Lower bounds from spin-reflection positivity for an open chain of 14 sites in the attractive Hubbard model

The 14 sites have one orbital each, and the 13 bonds are 1–2–…–14. The Hamiltonian is H = −Σ tᵢⱼhᵢⱼ + U Σ nᵢ↑nᵢ↓, where hᵢⱼ = Σσ (c†ᵢσ cⱼσ + h.c.) hops along a bond. The hopping tᵢⱼ is 2 on 5–6 and 9–10, and 1 on the other bonds, with U = −8.

E(N) is the lowest energy of this finite lattice model with N electrons. We certify E(4) and its even neighbours.

Bounds are rounded outwards (lower ones down, upper ones up), unless marked ≈. Differences and percentages come from the printed numbers, and errors marked < are rounded up.

Every multiplet of 4 electrons has a state with two of each spin. Its amplitudes form a 91×91 matrix W, indexed by the up and down occupations a and b. H acts as L(W) = TW + WT + D∘W, where T is the one-body operator for two spinless fermions, ∘ multiplies entries and D(a, b) = −8a·b. So D is minus a Gram matrix.

Replacing a Hermitian W by |W| can't raise that term and changes no other, so some lowest state has W₀ ⪰ 0 (Lieb). If W ≻ 0 and L(W) ⪰ eW, then E(4) tr(W₀W) = tr(W₀L(W)) ≥ e tr(W₀W). This matrix form of Barta's bound needs only 91×91 factorizations for 8,281 amplitudes. The one-electron levels are ±2.562, ±2.414, ±1.618, ±1.562, ±1, ±0.618 and ±0.414. W = 1 has L(W) = 2T − 16, so the lowest two give e ≈ 2×(−4.976) − 16 = −25.952. The best determinant found gives −18.5076 and a converged Lanczos vector −19.8671. Errors below are measured from the latter, as shares of the correlation energy between the two, 1.3595.

The matrix exp(−βT) is a number-projected BCS state, and multiplying its entries by exp(−gD), a Gutzwiller factor, keeps it positive. With tr W² = 1 and δ = 10⁻⁷ added to the diagonal, the largest e and the Rayleigh quotient bracket E(4) (a dash is below −100):

β | g = 0 | g = 0.05 | g = 0.1 | g = 0.2 | g = 0.3
0.1 | [−22.7, −17.5] | [−23.7, −17.1] | [−24.4, −16.8] | [−25.2, −16.3] | [−25.6, −16.1]
0.2 | [−20.57, −18.2] | [−21.9, −17.9] | [−23.0, −17.4] | [−24.5, −16.7] | [−25.3, −16.3]
0.3 | [−31, −18.3] | [−20.66, −18.3] | [−22.0, −17.9] | [−23.9, −17.0] | [−25.0, −16.5]
0.5 | [−81, −17.5] | [−25.9, −18.5] | [−20.74, −18.5] | [−23.0, −17.6] | [−24.5, −16.8]
1 | [–, −15.8] | [−38, −18.0] | [−22.8, −18.98] | [−22.2, −18.3] | [−23.9, −17.2]
2 | [–, −15.2] | [−45, −17.7] | [−28.7, −19.05] | [−23.3, −18.7] | [−23.9, −17.5]

The best lower bound here, at β = 0.2 and g = 0, errs by 52%, and the best upper bound, at β = 2 and g = 0.1, by 60%. The latter state's own lower bound is worse than that of W = 1. Lanczos vectors grown from W = 1 needn't be positive, so δ is tuned for their lower bounds.

steps | least eigenvalue of W | δ | E(4) ≥ | error | E(4) ≤ | error
4 | 0.02 | 0.1 | −21.17 | 96% | −18.610 | 92%
8 | −0.04 | 0.3 | −23.80 | 289% | −19.561 | 23%
12 | −0.01 | 0.1 | −23.61 | 275% | −19.856 | 0.82%
16 | −0.002 | 0.01 | −23.94 | 300% | −19.8667 | 0.029%
24 | −8×10⁻⁵ | 0.003 | −24.08 | 310% | −19.8671 | <0.008%

After 73 Lanczos steps, W's eigenvalues begin 0.844, 0.344, 0.344, 0.140 and 0.083, and nine of the 91 are below 10⁻⁷. With δ = 10⁻¹⁰ it proves −19.8675 ≤ E(4) ≤ −19.8671, in 0.06 s. Other sectors go the same way.

N | size of W | free electrons | E(N) ≥ | E(N) ≤ | E(N) − E(N − 2)
2 | 14 | −5.124 | −9.9363 | −9.9362 | –
4 | 91 | −9.952 | −19.8675 | −19.8671 | [−9.9313, −9.9308]
6 | 364 | −13.188 | −28.6739 | −28.6737 | [−8.8068, −8.8062]
8 | 1001 | −16.312 | −37.5776 | −37.4799 | [−8.9039, −8.8060]

So at N = 4 the next pair costs 1.1240 to 1.1251 more than the last, against 1.592 for free electrons.